Six pairs in 10 levels with a shell gap, with repulsive pairing

A grain has 10 twofold levels at ε₁, …, ε₁₀ = 0, 1, 2, 3, 4, 5, 8, 9, 10, 11. With b_i† creating a pair in level i and n_i = b_i†b_i = 0 or 1, H = Σ 2ε_i n_i − Σ G_ij b_i†b_j, where G_ij = −1 for all i and j. Bound the lowest energy E of 12 electrons that are all paired (210 states).

After allowing for any numerical error, bounds are rounded outwards (lower ones down, upper ones up). Gaps come from the printed numbers.

The best single filling of six levels gives E ≤ 30 + 6 = 36. Second-order perturbation theory lowers that by 1²/6 + 1²/8 + 1²/8 + 1²/10 + … (24 terms) ≈ 1.898, to 34.102, which the bounds below show to be under E. ⟨H⟩ is linear in the positive matrix P_ij = ⟨b_i†b_j⟩ of trace 6, and a single pair's energies are ≥ 0.39, 2.47, 4.54, 6.62, 8.73, …, so E ≥ 6·0.39 = 2.34. Yang's cap of 6·5/10 = 3 on P's eigenvalues gives E ≥ 3·0.39 + 3·2.47 ≥ 8.58.

Projected BCS gives E ≤ 34.8566 and diagonalization gives E ≤ 34.8274, a gain of 1.1726 on the single filling, and gaps are shares of that. Minimizing ⟨H⟩ under more and more conditions that every state obeys (⪰ 0 marks a Gram matrix) gives lower bounds:
(1) P ⪰ 0, ⟨n_i⟩ ≤ 1 and Σ⟨n_i⟩ = 6 (55 moments, 20 ms): E ≥ 29.9999, gap 412%. This optimum has |P(3,4)| = 0.39, above √((1 − ⟨n₃⟩)(1 − ⟨n₄⟩)) = √((1 − 1.00)(1 − 1.00)), which (2) forbids.
(2) Holes, ⟨b_i b_j†⟩ ⪰ 0 (55 moments, 20 ms): E ≥ 34.8144, gap 1.1%.
(3) Positive density matrices for all 45 sets of two levels (100 moments, 0.1 s): E ≥ 34.8144, no gain to these digits.
(4) ⟨n_i n_j⟩ ⪰ 0 and Σ_j ⟨n_i n_j⟩ = 6⟨n_i⟩ (100 moments, 0.1 s): E ≥ 34.8168, gap 0.90%.
(5) The 20 matrices ⟨m b_i†b_j + (1 − m) b_j b_i†⟩ ⪰ 0, with m = n_k or 1 − n_k and i, j ≠ k (100 moments, 0.2 s): E ≥ 34.8168, no gain to these digits.
(6) Both halves of (5) separately, with Σ_(k≠i,j) ⟨n_k b_i†b_j⟩ = 5 P_ij for i ≠ j (460 moments, 0.3 s): E ≥ 34.8215, gap 0.50%.
At (5), dropping (2) gives 34.7490, (3) gives 34.8144 and (4) gives 34.8144.

Some of the moments at some of these optima (uncertified), beside the trial states':
optimum | (1) | (2) | (4) | (6) | projected BCS | diagonalization
⟨n₁⟩ | 1.00 | 0.99 | 0.99 | 0.99 | 1.00 | 0.99
⟨n₃⟩ | 1.00 | 0.99 | 0.99 | 0.99 | 0.99 | 0.99
⟨n₄⟩ | 1.00 | 0.99 | 0.99 | 0.99 | 0.99 | 0.99
⟨n₅⟩ | 1.00 | 0.99 | 0.99 | 0.99 | 0.99 | 0.99
⟨n₆⟩ | 1.00 | 0.98 | 0.98 | 0.98 | 0.98 | 0.98
⟨n₇⟩ | 0.00 | 0.02 | 0.02 | 0.02 | 0.02 | 0.02
⟨n₈⟩ | 0.00 | 0.02 | 0.02 | 0.02 | 0.02 | 0.02
⟨n₉⟩ | 0.00 | 0.01 | 0.01 | 0.01 | 0.01 | 0.01
⟨n₁₀⟩ | 0.00 | 0.01 | 0.01 | 0.01 | 0.01 | 0.01
P(6,1) | −0.27 | 0.01 | 0.01 | 0.01 | 0.01 | 0.01
P(6,5) | −0.19 | 0.02 | 0.02 | 0.02 | 0.01 | 0.02
P(6,7) | 0.00 | −0.10 | −0.10 | −0.10 | −0.08 | −0.09
P(6,8) | 0.00 | −0.08 | −0.08 | −0.08 | −0.07 | −0.07
P(6,10) | 0.00 | −0.05 | −0.05 | −0.05 | −0.05 | −0.05
P's top eigenvalue | 1.43 | 1.10 | 1.10 | 1.10 | 1.09 | 1.10

In all, E is 34.8215 to 34.8274, with the lower bound from step (6), whose own certificate isn't printed. Other sectors are bounded by separate runs of step (6) and of the trial states. A single electron added to level 7 blocks it and brings ε = 8, for an energy of 43.1363 to 43.1387, while 6 pairs have 34.8215 to 34.8274 and 7 have 51.8240 to 51.8290. The first minus the mean of the other two, an odd–even difference, is −0.1919 to −0.1840, so this odd state lies below the paired states' mean.